Charge transfer with four strictly correlated electrons on 8 sites of a square lattice

A finite lattice model has four electrons, at most one per site. The sites are A (0,0), B (1,0), C (2,0), D (6,0), E (7,0), F (5,1), G (6,1), H (5,2):

  A B C       D E
            F G
            H

The gate-screened pair energy 200(1/r − 1/√(r² + 16)) is rounded to w = 151, 94, 55, 46, 30, 24, 18, 15, 14, 11, 9, 8, 7, 6, 5, 4 at squared distances r² = 1, 2, 4, 5, 8, 10, 13, 16, 17, 20, 25, 26, 29, 36, 37, 49. For 0 ≤ x ≤ 1 the mean occupations are ρ = A x, B 0.2, C 0.3, D 1 − x, E 0.9, F 0.5, G 0.7, H 0.4. A plan is a mixture of configurations (lists of occupied sites) with these means, and V(x) is the least mean repulsion of any plan.

The pair energies are
    B   C  D   E  F   G   H
A 151  55  6   4  8   5   7
B     151  9   6 14   8  11
C         15   9 24  14  18
D            151 94 151  46
E                46  94  30
F                   151 151
G                        94

Lower bounds. For a potential u on the sites, let c be the least of repulsion minus summed u over the 70 configurations. Averaging over a plan gives V(x) ≥ c + Σ u_i ρ_i(x), a line of slope u_A − u_D. Each u below is optimal at the stated x, and a configuration that attains c is in brackets.
1. At x = 0, u = (0, 12, 31, 380, 272, 284, 379, 163) has c = 415 − 1043 = −628 (ADFG) and Σuρ = 1109 − 380x, so V ≥ 481 − 380x.
2. At x = 1, u = (74, 83, 0, 107, 54, 127, 162, 53) has c = 282 − 391 = −109 (ABDF) and Σuρ = 370.3 − 33x, so V ≥ 261.3 − 33x.
3. Lines 1 and 2 cross at x ≈ 0.63, where u = (0, 9, 25, 197, 132, 152, 196, 78) has c = 202 − 374 = −172 (ACDF) and Σuρ = 569.5 − 197x, so V ≥ 397.5 − 197x.
4. Lines 1 and 3 cross at x ≈ 0.46, where u = (0, 11, 27, 334, 258, 235, 333, 159) has c = 309 − 827 = −518 (ADEF) and Σuρ = 990.7 − 334x, so V ≥ 472.7 − 334x.
5. Lines 2 and 3 cross at x ≈ 0.83, where u = (71, 80, 0, 163, 107, 127, 162, 53) has c = 282 − 441 = −159 (ABDF) and Σuρ = 473.4 − 92x, so V ≥ 314.4 − 92x.
6. Lines 1 and 4 cross at x ≈ 0.18, where u = (0, 11, 30, 365, 258, 269, 364, 162) has c = 309 − 892 = −583 (ADEF) and Σuρ = 1062.5 − 365x, so V ≥ 479.5 − 365x.
7. Lines 3 and 4 cross at x ≈ 0.55, where u = (0, 10, 26, 264, 188, 164, 263, 89) has c = 246 − 553 = −307 (ACDG) and Σuρ = 744.7 − 264x, so V ≥ 437.7 − 264x.
8. Lines 3 and 5 cross at x ≈ 0.79, where u = (0, 9, 25, 188, 132, 152, 187, 78) has c = 202 − 365 = −163 (ACDF) and Σuρ = 554.2 − 188x, so V ≥ 391.2 − 188x.
9. Lines 4 and 6 cross at x ≈ 0.22, where u = (0, 11, 30, 337, 258, 241, 336, 162) has c = 309 − 836 = −527 (ADEF) and Σuρ = 1000.9 − 337x, so V ≥ 473.9 − 337x.

Upper bounds. At both ends, and wherever the highest line changes, a plan attains it:
x = 0: 0.4 DEGH + 0.2 CDEF + 0.1 BDEF + 0.1 BDFG + 0.1 CDEG + 0.1 DEFG costs 0.4·566 + 0.2·339 + 0.1·320 + 0.1·427 + 0.1·434 + 0.1·687 = 481.
Lines 1 and 6, x = 1.5/15 = 0.1: 0.4 DEGH + 0.2 BDEF + 0.1 ADFG + 0.1 CDEF + 0.1 CDEG + 0.1 CEFG costs 0.4·566 + 0.2·320 + 0.1·415 + 0.1·339 + 0.1·434 + 0.1·338 = 443.
Lines 6 and 9, x = 5.6/28 = 0.2: 0.3 DEGH + 0.2 AEFG + 0.2 CDEF + 0.1 BDEF + 0.1 BDGH + 0.1 CDEG costs 0.3·566 + 0.2·308 + 0.2·339 + 0.1·320 + 0.1·319 + 0.1·434 = 406.5.
Lines 9 and 4, x = 1.2/3 = 0.4: 0.2 ADEF + 0.2 AEFG + 0.2 CEGH + 0.1 BDEF + 0.1 BDGH + 0.1 CDEG + 0.1 DEGH costs 0.2·309 + 0.2·308 + 0.2·259 + 0.1·320 + 0.1·319 + 0.1·434 + 0.1·566 = 339.1.
Lines 4 and 7, x = 35/70 = 0.5: 0.3 ADEF + 0.2 AEFG + 0.2 CEGH + 0.1 BDGH + 0.1 BEGH + 0.1 CDEG costs 0.3·309 + 0.2·308 + 0.2·259 + 0.1·319 + 0.1·243 + 0.1·434 = 305.7.
Lines 7 and 3, x = 40.2/67 = 0.6: 0.3 ADEF + 0.2 AEFG + 0.2 BEGH + 0.2 CEGH + 0.1 ACDG costs 0.3·309 + 0.2·308 + 0.2·243 + 0.2·259 + 0.1·246 = 279.3.
Lines 3 and 8, x = 6.3/9 = 0.7: 0.2 ADEF + 0.2 AEFG + 0.2 BEGH + 0.1 ACDF + 0.1 ACEG + 0.1 AEGH + 0.1 CEGH costs 0.2·309 + 0.2·308 + 0.2·243 + 0.1·202 + 0.1·181 + 0.1·234 + 0.1·259 = 259.6.
Lines 8 and 5, x = 76.8/96 = 0.8: 0.2 AEFG + 0.2 AEGH + 0.2 BEGH + 0.1 ACDF + 0.1 ACEF + 0.1 ACEG + 0.1 ADEF costs 0.2·308 + 0.2·234 + 0.2·243 + 0.1·202 + 0.1·146 + 0.1·181 + 0.1·309 = 240.8.
Lines 5 and 2, x = 53.1/59 = 0.9: 0.3 AEGH + 0.2 ACEF + 0.2 AEFG + 0.1 ABDF + 0.1 ACEG + 0.1 BEGH costs 0.3·234 + 0.2·146 + 0.2·308 + 0.1·282 + 0.1·181 + 0.1·243 = 231.6.
x = 1: 0.4 AEGH + 0.2 ACEF + 0.1 ABEF + 0.1 ABFG + 0.1 ACEG + 0.1 AEFG costs 0.4·234 + 0.2·146 + 0.1·229 + 0.1·337 + 0.1·181 + 0.1·308 = 228.3.
Mixing neighbouring plans attains it in between, so V is exact throughout. Its greatest sag below its end-to-end chord is 50.08, and relative to that the largest gap was 65% with 2 lines, 25% with 3, 8.2% with 4, 6.8% with 5 or 6, 1.6% with 7 and 1.1% with 8.

At a kink two potentials are optimal, so their difference stops a combination of counts n from fluctuating:
x | slope | in every optimal plan
0.1 | −380 → −365 | 15n(A) + 14n(BCH) + n(E) = 15, and also n(AE) = 1
0.2 | −365 → −337 | n(DFG) = 2
0.4 | −337 → −334 | n(ABE) − n(F) = 1
0.5 | −334 → −264 | 70n(A) + 69n(BC) − n(F) = 69, and also n(ABC) = 1
0.6 | −264 → −197 | 67n(A) + 66n(BC) + 56n(H) + 55n(F) + 11n(E) = 133, and also n(AH) = 1
0.7 | −197 → −188 | n(DG) = 1
0.8 | −188 → −92 | n(AB) = 1
0.9 | −92 → −33 | 3n(AB) − 53n(E) − 56n(D) = −50, and also n(DE) = 1
For any bias b between −188 and −92, V(x) − bx is least at x = 0.8.